Umbrella motion of the chloromethyl radical

Let x measure the pyramidal distortion at C in the chloromethyl radical (SMILES [CH2]Cl), as mass-weighted distance from planarity along a relaxed path, in units of 0.63 √u Å. In cm⁻¹, on the whole line,

H = −42.5 d²/dx² + V, V = 637x² + 888x⁴.

V was fitted to B3LYP/def2-TZVPP energies for |x| ≤ 1.3 (rms error 20 cm⁻¹); the rounded numbers define H. Bound the lowest even and odd levels, E₀ and E₁, and their difference δ. All claims are about this model, not about experiment.

Bounds, including derived ones and any figure marked "at most", are rounded outwards (lower ones down, upper ones up). Widths, ratios and the percentage come from the printed numbers.

V has a single minimum, at x = 0, with harmonic quantum 329.1. A tangent to V as a function of x² is an oscillator that lies under it:

V ≈ −8.88 + 814.6x² + 888(x² − 0.1)².

Dropping the last term gives E₀ ≥ 177.1, from −8.88 + √(42.5·814.6). That falls short of the best upper bound below by 9.5% of the zero-point energy, 195.6. The tangent at x² = 0.3 gives E₁ ≥ 588.9, from −79.92 + 3√(42.5·1169.8).

Bazley and Fox keep part of what was dropped: R² ≥ RPR for any projector P. For that take

V = −1740.48 + 3123.4x² + 888(x² − 1.4)².

Its oscillator has states |n⟩ at −1740.48 + 364.341(2n + 1), and R = x² − 1.4 has ⟨n|R|n⟩ = 0.05832(2n + 1) − 1.4 and ⟨n + 2|R|n⟩ = 0.05832√((n + 1)(n + 2)). The rest of V is 888R². With P on the first N states of a given parity, only finitely many levels move. For N = 1, R|0⟩ = −1.342|0⟩ + 0.08248|2⟩, so the even block is

[222.34, −98.27; −98.27, 87.27],

with lowest eigenvalue at least 35.56; the first unmoved even level is 1539. The smaller of the two bounds E₀, and is still below the tangent bound. Upper ends in the table are Ritz values in the same N + 1 states.

N | E₀ | E₁ | δ | width/final δ | time
1 | [35, 197] | [585, 634] | [388, 599] | 0.48 | 8 ms
2 | [195.27, 195.65] | [629.0, 631.3] | [433.3, 436.1] | 0.0064 | 7 ms
3 | [195.585, 195.644] | [631.04, 631.21] | [435.39, 435.63] | 0.00055 | 9 ms
4 | [195.64134, 195.64149] | [631.1998, 631.2012] | [435.5583, 435.5599] | 3.7×10⁻⁶ | 9 ms
5 | [195.64137, 195.64149] | [631.20067, 631.20114] | [435.55918, 435.55977] | 1.4×10⁻⁶ | 10 ms
6 | [195.64147495, 195.64147546] | [631.2011069, 631.2011125] | [435.55963, 435.55964] | 2.3×10⁻⁸ | 9 ms

The two brackets separate at N = 1. At N = 3 the lower bound on E₀ is off by at most 0.057 and the upper one by at most 0.0026. The last row also gives E₂ in [1140.5806, 1140.5816] and E₃ in [1703.0549, 1703.0559]. So the fundamental of the chloromethyl radical is 1.323 times the harmonic one, and the next spacing, in [509.3794, 509.3805], is provably larger than δ.

With the same V and other masses, and R chosen afresh for each:

change | kinetic coefficient | N | E₀ | δ | lower end/435.55963
D for H throughout | 26 | 6 | [148.778, 148.779] | [327.27, 327.28] | 0.751
T for H throughout | 20.4 | 6 | [130.143, 130.144] | [284.62, 284.63] | 0.653

Gaps and ratios use the printed bounds unless stated. Intermediate decimals and uncertified values are each rounded from full precision. The final bounds are the row N = 6, and the worked block is the row N = 1.